Closed-form bounds for a C₂₁H₁₅ radical with four hexagons in the Hubbard model

The molecule is C₂₁H₁₅, with the SMILES [CH2]C(=C)c1cccc2ccc3cc4ccccc4cc3c12. Its 21 carbons, numbered in that order, have one π orbital each, and the 24 bonds are 1–2–3, 4–5–…–21, 2–4, 4–21, 8–21, 11–20 and 13–18. The Hamiltonian is H = −t Σ hᵢⱼ + U Σ nᵢ↑nᵢ↓, where hᵢⱼ = Σσ (c†ᵢσ cⱼσ + h.c.) hops along a bond. Here t = 1 and U = 2.4, so energies are in units of t.

We bracket E₀, the lowest energy of this finite lattice model with 21 π electrons, from the bond graph and its spectrum. Working figures are rounded, while bounds come from interval arithmetic.

Bounds are rounded outwards (lower ones down, upper ones up), and working figures to the nearest. Gaps and percentages come from the printed bounds.

The graph is bipartite, with the 11 atoms 1, 3, 4, 6, 8, 10, 12, 14, 16, 18 and 20 on one sublattice and 10 on the other, so by Lieb's theorem the ground state has spin 1/2. Its adjacency matrix A has one zero eigenvalue, and the others are ±x, where y = x² solves y¹⁰ − 24y⁹ + 241y⁸ − … + 98 = 0. So x = 2.5160, 2.2306, 1.8768, 1.6490, 1.4142, 1.2928, 1.0823, 1, 0.6368 and 0.4523. Dropping the repulsion gives E₀ ≥ −2Σx ≥ −28.302.

Langer and Mattis's bound splits H − 12.6 by spin, into two copies of Tσ + 0.6Σsᵢ(nᵢσ − ½), where Tσ is one spin's hopping and sᵢ = 2nᵢ,−σ − 1 = ±1 is conserved. With s the diagonal matrix of those signs, each is at least −½tr√(A² + 0.36 − 0.6(As + sA)). Changing sign on one sublattice reverses only the last term, so by concavity it can be dropped:
E₀ ≥ 12.6 − tr√(A² + 0.36) ≈ 12.6 − 2(2.5866 + 2.3099 + 1.9704 + 1.7548 + 1.5362 + 1.4252 + 1.2375 + 1.1662 + 0.8749 + 0.7514) − 0.6 = −19.2262, and the certified bound is E₀ ≥ −19.227.

Counting closed walks avoids the eigenvalues. From tr A² = 48, Jensen's inequality gives E₀ ≥ 12.6 − 21√(16/7 + 0.36) ≥ −21.558. The graph has 24 bonds, 35 two-bond paths, 50 three-bond paths, eight three-armed stars and four 6-cycles, so tr A⁴ = 2×24 + 4×35 = 188 and tr A⁶ = 2×24 + 12×35 + 6×50 + 12×8 + 12×4 = 912. The Gauss rule with these moments of y = x² has nodes at the roots of 411y² − 2532y + 2108, 0.9924 and 5.1682, with weights 14.4959 and 6.5041. It can only overestimate √(y + 0.36), whose fourth derivative is negative, so E₀ ≥ −19.551, which recovers 86% of the 2.331 that Jensen lost.

For upper bounds, let the two spins fill the negative levels of −A with opposite staggered potentials ±Δ. At Δ = 0.5, with ω = √(x² + Δ²), each eigenvalue ±x contributes −x²/ω to the hopping energy and Δ/ω to the total staggered moment.

x | eigenvalues | ω | x²/ω | Δ/ω
2.5160 | 2 | 2.5652 | 2.4677 | 0.1949
2.2306 | 2 | 2.2860 | 2.1765 | 0.2187
1.8768 | 2 | 1.9423 | 1.8135 | 0.2574
1.6490 | 2 | 1.7231 | 1.5781 | 0.2902
1.4142 | 2 | 1.5000 | 1.3333 | 0.3333
1.2928 | 2 | 1.3861 | 1.2058 | 0.3607
1.0823 | 2 | 1.1922 | 0.9825 | 0.4194
1.0000 | 2 | 1.1180 | 0.8945 | 0.4472
0.6368 | 2 | 0.8096 | 0.5009 | 0.6176
0.4523 | 2 | 0.6742 | 0.3034 | 0.7416
0.0000 | 1 | 0.5000 | 0.0000 | 1.0000

The hopping energy is −26.5124, and the moment per atom is m = 0.41724. Each atom's double occupancy is (1 − mᵢ²)/4, and uneven moments only lower the total, so this spin-density wave's repulsion is at most 12.6(1 − m²) ≈ 10.4065, and E₀ ≤ −16.105. A self-consistent unrestricted determinant reaches −16.270, with |n↑ − n↓| = 0.75 (1, 3), 0.45 (12), 0.43 (19), 0.39 (9, 10), 0.38 (2, 7), 0.37 (5, 14, 17), 0.33 (6, 15, 16), 0.32 (4), 0.29 (21), 0.27 (20), 0.26 (11) and 0.25 (8, 13, 18) on the atoms in brackets.

A product of singlets puts the six-electron ground state on the hexagons {4, 5, 6, 7, 8, 21} and {11, 12, 13, 18, 19, 20} (at most −4.9928 each) and the two-electron one on 2–3, 9–10, 14–15 and 16–17 (1.2 − √5.44 = −1.1324 each), and leaves one electron on atom 1. The other eight bonds average to zero, so E₀ ≤ −14.515.

With the unrestricted determinant, −19.227 ≤ E₀ ≤ −16.270, a gap of 18% of that state's binding energy from separate atoms. The ground state is also a trial state at any other U′, with energy E₀ + (U′ − 2.4)D, where D = Σ⟨nᵢ↑nᵢ↓⟩. Langer and Mattis's bound is −28.302 at U′ = 0 and −11.079 at U′ = 7, so (−11.079 + 16.270)/4.6 ≤ D ≤ (−16.270 + 28.302)/2.4. The mean double occupancy D/21 therefore lies between 0.053 and 0.239.